Is there a gap in a four-state chain with the moves 02 ↔ 20, 10 ↔ 32, 11 ↔ 30 and 13 ↔ 31?

Each site of an infinite chain has the states |0⟩, |1⟩, |2⟩, |3⟩, and H = Σhᵢ, where hᵢ acts on 2 consecutive sites as P₁ + P₂ + P₃ + P₄ + P₅, with orthogonal projectors on
P₁: 3|02⟩ + |20⟩
P₂: 2|10⟩ − |32⟩
P₃: 2|11⟩ − |30⟩
P₄: |13⟩ − |31⟩
P₅: the span of |01⟩, |21⟩, |33⟩
Bound Δ, the infimum of the positive spectrum over all finite defects and domain walls between zero-energy states.

All bounds are rounded outwards (lower ones down, upper ones up). The percentage width comes from the printed bounds, as does the percentage after “at least”, which is rounded down.

The moves conserve the count N(1) − N(2) + 2N(3). Up to period 3, the repeating patterns on which no term acts are 0 and 2.

Upper bounds. H maps a finite defect in such patterns only to other shapes and positions of it, and any positive level among these is at least Δ (z is the Bloch phase per step, tried at ±1). A search of hundreds of defects for low levels gave these examples:
- …000 10121 222… and …000 32121 222… form a closed class, which stays in place. On it 5H = [[19,−2], [−2,11]]. Here the lowest level is (15 − 2√5)/5 ≤ 2.106.
- …000 101 222… and …000 321 222… form a closed class, which stays in place. On it 5H = [[14,−2], [−2,6]]. Here the lowest level is (10 − 2√5)/5 ≤ 1.106.
- …000 2 000… only hops, in steps of 1. On it 10H = 10 + 3z + 3z⁻¹. At z = −1 this is 2/5.
- …000 1 000… reaches more than 1000 shapes. Keeping 3, 10, 40, 200, 1000 of them, always adding the narrowest neighbour (widths up to 3, 5, 7, 9, 11), and minimizing ⟨H²⟩/⟨H⟩, which ignores zero modes, gives Δ ≤ 0.241, 0.10678, 0.105903, 0.105895, 0.105895.

On 3 sites, h₁+h₂ splits the strings on which it acts into connected classes. Those with the lowest nonzero levels are:
010 032 (and 3 more with this spectrum): [[9,−2], [−2,1]]/5, characteristic polynomial 5x² − 10x + 1, eigenvalues (5 − 2√5)/5, (5 + 2√5)/5
013 031 (and 1 more with this spectrum): [[3,−1], [−1,1]]/2, characteristic polynomial 2x² − 4x + 1, eigenvalues (2 − √2)/2, (2 + √2)/2
102 120 322: [[17,3,−4], [3,1,0], [−4,0,2]]/10, characteristic polynomial x(25x² − 50x + 7), eigenvalues 0, (5 − 3√2)/5, (5 + 3√2)/5
110 132 300 312: [[16,−4,−4,0], [−4,7,0,−5], [−4,0,2,0], [0,−5,0,5]]/10, characteristic polynomial x(x − 1)(50x² − 100x + 13), eigenvalues 0, (10 − √74)/10, 1, (10 + √74)/10
111 130 301 310 332: [[16,−4,−4,0,0], [−4,7,0,−5,0], [−4,0,12,0,0], [0,−5,0,13,−4], [0,0,0,−4,12]]/10, characteristic polynomial (x − 2)(250x⁴ − 1000x³ + 1365x² − 730x + 116), eigenvalues 0.270, 0.913, 1.09, 1.73, …
113 131 303 311 330: [[13,−5,−4,0,0], [−5,10,0,−5,0], [−4,0,2,0,0], [0,−5,0,13,−4], [0,0,0,−4,12]]/10, characteristic polynomial (x − 1)(100x⁴ − 400x³ + 475x² − 150x + 4), eigenvalues 0.0293, 0.445, 1, 1.55, …
133 313 331: [[3,−1,0], [−1,2,−1], [0,−1,3]]/2, eigenvalues 1/2, 3/2, 2

Lower bounds. Let εₘ be the least nonzero level of m consecutive terms with open ends. Terms more than 1 apart commute, so their products are ≥ 0, and ‖h‖ ≤ 1. Squaring the block and adding its translates, as Knabe did, then gives Δ ≥ (mεₘ − 1)/(m − 1), which no length below makes positive. More flexibly, a semidefinite program makes Σᵢⱼhᵢhⱼ/(m − |i − j|) − γΣhᵢ/m + Y⊗1 − 1⊗Y ≥ 0 on the block, where Y acts on the excited states of m − 1 terms, within each class of strings that they connect. Over all translates Y cancels and only distant products are missing, so H² ≥ γH and Δ ≥ γ.
m | largest matrix | εₘ ≥ | in the class of | unknowns in Y | γ | seconds
2 | 5 | 0.0293 | 113 | 7 | fails (≈ −0.89) | 0.04
3 | 14 | 0.0150 | 1100 | 91 | 0.10526 | 0.4
4 | 40 | 0.00004 | 10000 | 745 | 0.105883 | 2
5 | 118 | 0.00000002 | 100002 | – | not run | 0.5

What mattered at m = 4. Each version of that inequality is limited by a worst block state (uncertified), whose products at distance 0, 1, … add up to about the best γ, in units of its energy. With Y = 0 it has 17, 51, 30, 2% of its energy on successive terms, whereas Y forces equal shares.
version | % of its energy in the leading parts of h | products by distance | γ
Y = 0 | P₂: 44, P₁: 32, P₃: 11, P₅: 10, the rest: 3 | 1.000, −1.380, 0.078, 0.003 | none
no products beyond distance 1 | P₂: 49, P₅: 28, P₁: 23 | 1.000, −1.241 | none
full | P₅: 50, P₂: 44, P₃: 6, the rest: <1 | 1.000, −0.898, 0.004, 0.0004 | 0.105883

So 0.105883 ≤ Δ ≤ 0.105895, a width of 0.011% of the upper bound. The level ε₅ ≤ 0.00000003, with 18, 50, 29, 3, <1% of its energy on successive terms, lies at least 99% below Δ: the ends put it inside the bulk gap.